Proving Temple's hypothesis for ¹Σ⁺ and ³Π in two electrons on three charges 3/2 (line with spacings R and 2R, R = 2 bohr)

Two electrons move in the continuum around fixed point charges: X(1), X(2) and X(3) lie on a line in that order, with spacings R and 2R, where R = 2. In atomic units Ĥ = h₁ + h₂ + 1/r₁₂, with h = −∇²/2 − (3/2)/r_X(1) − (3/2)/r_X(2) − (3/2)/r_X(3). Energies omit the Coulomb energy among the centres, (9/4)/2 + (9/4)/4 + (9/4)/6 = 2.0625. The point group is C∞v, of whose rotations about the z axis only multiples of 45° are used to sort the states. In each of the sectors ¹Σ⁺ (totally symmetric) and ³Π (transforming like x), the levels are E₀ ≤ E₁ ≤ …, with each multiplet counted once. How much repulsion must a bound on E₁ keep for Temple's inequality to bound E₀?

Bounds are rounded outwards (lower ones and ρ down, upper ones up). Gaps and widths come from the printed numbers, and the gaps are rounded up.

For a normalized ψ of K symmetrized correlated Gaussians, λ = ⟨Ĥ⟩ is an upper bound and r = (Ĥ − λ)ψ is the residual. If λ < ρ ≤ E₁, then (Ĥ − E₀)(Ĥ − ρ) ≥ 0, which gives Temple's E₀ ≥ λ − ‖r‖²/(ρ − λ). Even with half its kinetic energy, h is certified to stay above −4. So with T the electrons' kinetic energy and any s > 0, Ĥ + c ≥ (T + s)/2 for c = 8 + s/2. Dividing the product by Ĥ + c discounts the residual's short wavelengths, and gives the weighted bound E₀ ≥ λ − μ(ρ + c)/(ρ − λ) for a certified μ ≥ 2⟨r|(T + s)⁻¹|r⟩. Both norms are rounded up far enough to cover the rounding of λ.

The states of h below −0.49 are counted by the eigenvalues above 1 of its Birman–Schwinger kernel. Expanding that in 1518 Sturmians, with a bound on the rest, shows that eigenvalue number 27 is at most 0.991, so there are only 26: 10×σ + 5×π + 2×δ + φ. Gaussian orbitals |i⟩ approximate those, and 4×σ + 3×π more allow for correlation. Bounds on their residuals prove h ≥ Σ eᵢ|i⟩⟨i| − 0.49(1 − P), where P projects on all 36. These are the main ones used below, with their radius about the centre of charge, their mean inverse distance from each kind of centre (which shows where they sit) and their e:

orbital | √⟨r²⟩ | ⟨1/r_X(1)⟩ | ⟨1/r_X(2)⟩ | ⟨1/r_X(3)⟩ | e
1σ | 1.91 | 0.90 | 1.18 | 0.22 | −2.3696
2σ | 2.40 | 1.17 | 0.92 | 0.23 | −1.9001
3σ | 3.40 | 0.19 | 0.28 | 1.46 | −1.7583
1π | 2.67 | 0.46 | 0.52 | 0.21 | −1.1742
4σ | 2.8 | 0.31 | 0.52 | 0.42 | −1.0846
2π | 3.6 | 0.29 | 0.31 | 0.35 | −0.8996
7σ | 5.2 | 0.18 | 0.23 | 0.40 | −0.7337
3π | 4.3 | 0.30 | 0.32 | 0.29 | −0.7250
5π | 6.2 | 0.19 | 0.21 | 0.21 | −0.5296

Without repulsion a configuration has its bare energy, the sum of its e. A state with an electron outside P is only known to lie above −2.3696 − 0.49 = −2.8596, a ceiling on every bound from these orbitals. Bazley's projection restores part of the repulsion: by Cauchy–Schwarz, 1/r₁₂ is at least the operator that is (Q r₁₂ Q)⁻¹ on a set Q of configurations and 0 elsewhere, so that replacement lowers every level. A bound is set either by an eigenvalue of the matrix inside Q or by something left outside. Q starts from the lowest two configurations. Each later step adds the lowest one outside if that holds the bound down, and otherwise the one that gains most at that step. The first few give a certificate: with their bare energies D on a diagonal and a rounded matrix M ≥ Q r₁₂ Q, completing squares in D + M⁻¹ − x leaves as many negative ones as there are eigenvalues below x. That is done with the exact M⁻¹ and shown rounded, without terms under 0.0005, and rounding M and x can leave it a little below the table's row for the same configurations. The conclusions use each table's last row, and not these short certificates. Each table also shows how far below λ the two bounds on E₀ fall with that ρ, rounded up.

¹Σ⁺ has 14·15/2 (σ⊗σ) + 8·9/2 (π⊗π) + 2·3/2 (δ⊗δ) + 1·2/2 (φ⊗φ) = 145 configurations. With K = 256 (27 s), λ = −4.040104, ‖r‖² = 0.0396, s = 2, c = 9 and μ = 4.30×10⁻⁶.

added to Q | its bare energy | ρ set by | ρ | ρ − λ | Temple gap | weighted gap
nothing |  | 1σ 2σ | −4.270 | −0.229896 | no bound | no bound
(1σ)² | −2.3696 − 2.3696 = −4.7392 | Q's matrix | −4.133 | −0.092896 | no bound | no bound
1σ 2σ | −2.3696 − 1.9001 = −4.2697 | 1σ 3σ | −4.128 | −0.087896 | no bound | no bound
1σ 3σ | −2.3696 − 1.7583 = −4.1279 | Q's matrix | −3.923 | 0.117104 | 0.339 | 0.000187
2σ 3σ | −1.9001 − 1.7583 = −3.6584 | Q's matrix | −3.919 | 0.121104 | 0.327 | 0.000181
1σ 4σ | −2.3696 − 1.0846 = −3.4542 | Q's matrix | −3.917 | 0.123104 | 0.322 | 0.000178
1σ 7σ | −2.3696 − 0.7337 = −3.1033 | Q's matrix | −3.916 | 0.124104 | 0.320 | 0.000177
all 145 |  | Q's matrix | −3.914 | 0.126104 | 0.315 | 0.000174

In this order it takes three configurations to lift ρ above λ. For the first three, with x = −3.923:

rows of M | rows of M⁻¹, to four decimals | diagonal of D + M⁻¹ − x
1.649  −0.103  −0.115 | 0.6108  0.0489  0.0194 | −0.2054
−0.103  1.464  −0.444 | 0.0489  0.7069  0.0674 | 0.3602
−0.115  −0.444  4.738 | 0.0194  0.0674  0.2178 | 0.0129

The quadratic form is about 0.360(v₂ + 0.136v₁ + 0.187v₃)² − 0.212(v₁ − 0.048v₃)² + 0.0008v₃². Outside Q nothing is below (2σ)² at −3.8002, so E₁ ≥ −3.923.

³Π has 14·8 (σ⊗π) + 8·2 (π⊗δ) + 2·1 (δ⊗φ) = 130 configurations. With K = 256 (40 s), λ = −3.138436, ‖r‖² = 0.0381, s = 2, c = 9 and μ = 2.11×10⁻⁵. This ψ also reaches ³Φ, which Bazley's bound puts above −2.8596.

added to Q | its bare energy | ρ set by | ρ | ρ − λ | Temple gap | weighted gap
nothing |  | 1σ 2π | −3.270 | −0.131564 | no bound | no bound
1σ 1π | −2.3696 − 1.1742 = −3.5438 | Q's matrix | −3.168 | −0.029564 | no bound | no bound
1σ 2π | −2.3696 − 0.8996 = −3.2692 | 1σ 3π | −3.095 | 0.043436 | 0.878 | 0.002869
1σ 3π | −2.3696 − 0.7250 = −3.0946 | 2σ 1π | −3.075 | 0.063436 | 0.601 | 0.001971
2σ 1π | −1.9001 − 1.1742 = −3.0743 | Q's matrix | −3.020 | 0.118436 | 0.322 | 0.001066
1σ 5π | −2.3696 − 0.5296 = −2.8992 | Q's matrix | −3.017 | 0.121436 | 0.314 | 0.001040
2σ 3π | −1.9001 − 0.7250 = −2.6251 | Q's matrix | −3.016 | 0.122436 | 0.312 | 0.001032
all 130 |  | Q's matrix | −3.010 | 0.128436 | 0.297 | 0.000985

In this order it takes two configurations to lift ρ above λ. For the first three, with x = −3.021:

rows of M | rows of M⁻¹, to four decimals | diagonal of D + M⁻¹ − x
2.66  −0.34  0.33 | 0.3823  0.0264  −0.0240 | −0.1405
−0.34  4.11  −0.90 | 0.0264  0.2569  0.0521 | 0.0087
0.33  −0.90  4.27 | −0.0240  0.0521  0.2470 | 0.1734

The quadratic form is about 0.173(v₃ − 0.138v₁ + 0.300v₂)² − 0.144(v₁ − 0.233v₂)² + 0.0009v₂². Outside Q nothing is below 2σ 1π at −3.0743, so E₁ ≥ −3.0743.

Below, E₀ is enclosed by λ and the smallest gap. Separate Ritz calculations bound E₁ from above. The width of E₀'s enclosure is given relative to the ionization energy (the ion's ground energy, from a separate trial function, less this level's upper bound: −2.365 + 4.040 = 1.675 for ¹Σ⁺, −2.365 + 3.138 = 0.773 for ³Π).

sector | leading configurations of E₀ → E₁ (uncertified) | E₀ | width | E₁ | E₁ − E₀
¹Σ⁺ | (1σ)² (89%) → 1σ 3σ (93%) | [−4.040278, −4.040104] | 0.010% | [−3.914, −3.903] | [0.126, 0.138]
³Π | 1σ 1π (87%) → 1σ 2π (80%) | [−3.139421, −3.138436] | 0.13% | [−3.01, −2.997] | [0.128, 0.143]

³Π is not the lowest triplet, as a separate trial function gives ³Σ⁺ ≤ −3.90974.